Two-mode Dicke model of 50 + 4 qubits

Qubits with Pauli matrices X, Y, Z form groups of N = 50 and 4, and Σₛ sums over group s. They couple to two untruncated modes through q = a + a†, q′ = b + b† and yₛ = ΣₛXᵢ/√Nₛ. In units of a's quantum,
H = a†a + b†b + Σ₁Zᵢ + 2Σ₂Zᵢ + 0.25qy₁ + 0.2qy₂ + 0.5q′y₂.
Enclose the ground energy E over all spin sectors, and ⟨q²⟩.

Bounds and percentage ranges are rounded outwards (lower ends down, upper ends up), and product states' energies are rounded up. Gaps and percentage errors come from the printed numbers.

With |A|² = A†A, a†a = |a − a†|²/4 + q²/4 − 1/2, so the commuting coordinates x = (q, q′, y₁, y₂) have the potential xᵀKx/4, with K = [1, 0, 0.5, 0.4; 0, 1, 0, 1; 0.5, 0, 0, 0; 0.4, 1, 0, 0]. The qubits' splittings are Δ = 2, 4. If each group were an oscillator (Holstein–Primakoff), the squared frequencies would be the eigenvalues of diag(1, 1, 2, 4)(K + diag(0, 0, 2, 4)), so z⁴ − 22z³ + 99.86z² − 116.3z + 39.44 = 0 and z ≈ 0.664, 0.877, 4.16, 16.3. The unrounded roots estimate E as (Σ√z − 8)/2 − 58 ≈ −58.086237. A product state with ⟨X⟩ = 0, 0, and each mode in its best Gaussian state, gives E ≤ −58.00000. Ritz's method on 18480 permutation-symmetric states about it gives E ≤ −58.08540, a gain of C ≈ 0.0854.

From below, subtract |A|²/4 for one operator A on each mode and each qubit, as if the ground state were a Gaussian in x.
For a: A = (a − a†) + 0.954q − 0.037q′ + 0.171y₁ + 0.083y₂. Its commutator leaves (0.954 − 1)/2 = −0.023.
For b: A = (b − b†) − 0.037q + 0.911q′ + 0.003y₁ + 0.206y₂. Its commutator leaves (0.911 − 1)/2 = −0.0445.
For a qubit of group 1: A = −icY + 1.415(X − y₁/√50) + (0.241q + 0.004q′ + 1.403y₁ − 0.004y₂)/√50. Its own X has the weight 1.415 + (1.403 − 1.415)/50 = 1.41476, so c = 2/1.41476 ≈ 1.4136673 makes the commutator supply Z. In the sum over the group, Σ(X − y/√N)² = N − y² and its cross terms cancel, so the group costs 50(c² + 1.415²)/4 ≤ 50.00851.
For a qubit of group 2: A = −icY + 2.011(X − y₂/√4) + (0.165q + 0.408q′ − 0.005y₁ + 1.998y₂)/√4. Its own X has the weight 2.011 + (1.998 − 2.011)/4 = 2.00775, so c = 4/2.00775 ≈ 1.99228, and the cost is 4(c² + 2.011²)/4 ≤ 8.01331.
Let W's rows be the linear forms in x that end each A. What is left of K is
K + diag(0, 0, 1.415², 2.011²) − WᵀW = [0.003209, 0.000721, −0.000321, −0.000266; 0.000721, 0.00223, 0.000022, 0.000237; −0.000321, 0.000022, 0.004541, 0.000791; −0.000266, 0.000237, 0.000791, 0.002776].
That is positive semidefinite, with the nonzero pivots 0.0032, 0.0021, 0.0045, 0.0026, so E ≥ −0.023 − 0.0445 − 50.00851 − 8.01331 = −58.08932.

With more digits, and with parts of W left out:
restriction | lower bound | gap/C | time
no x in the modes' A (adiabatic) | −59.001 | 11 | 20 ms
W diagonal | −59.159 | 13 | 20 ms
no q or q′ in the qubits' A | −58.374 | 3.4 | 20 ms
no y in the modes' A | −58.112 | 0.31 | 20 ms
no restriction | −58.08583 | 0.0050 | 20 ms
The oscillator estimate is too low by 0.47% to 0.99% of C.

Re-optimized squares give H + 0.01q² ≥ −58.07504 and H − 0.01q² ≥ −58.09688. Subtracting E ≤ −58.0854 and dividing shows 1.036 ≤ ⟨q²⟩ ≤ 1.148 in the ground state, where a's vacuum has 1.

With one thing changed, and C taken afresh in each row:
change | product state's ⟨X⟩ | its energy | oscillator estimate | E | gap/C
mode–qubit couplings × 0.25 | 0, 0 | −58.0000000 | −58.0049516 | [−58.0049519, −58.0049493] | 5.3e-4
× 0.5 | 0, 0 | −58.000000 | −58.020112 | [−58.020094, −58.020074] | 0.0010
× 0.75 | 0, 0 | −58.00000 | −58.04650 | [−58.04640, −58.04628] | 0.0026
× 1.5 | 0, 0 | −58.0000 | −58.2298 | [−58.2251, −58.2204] | 0.021
× 2 | 0.144, 0.651 | −58.307 | unstable | [−58.774, −58.618] | 0.50
each N × 4 | 0, 0 | −232.00000 | −232.08624 | [−232.08614, −232.08602] | 0.0014
each N × 20 | 0, 0 | −1160.000000 | −1160.086237 | [−1160.086228, −1160.086193] | 4.1e-4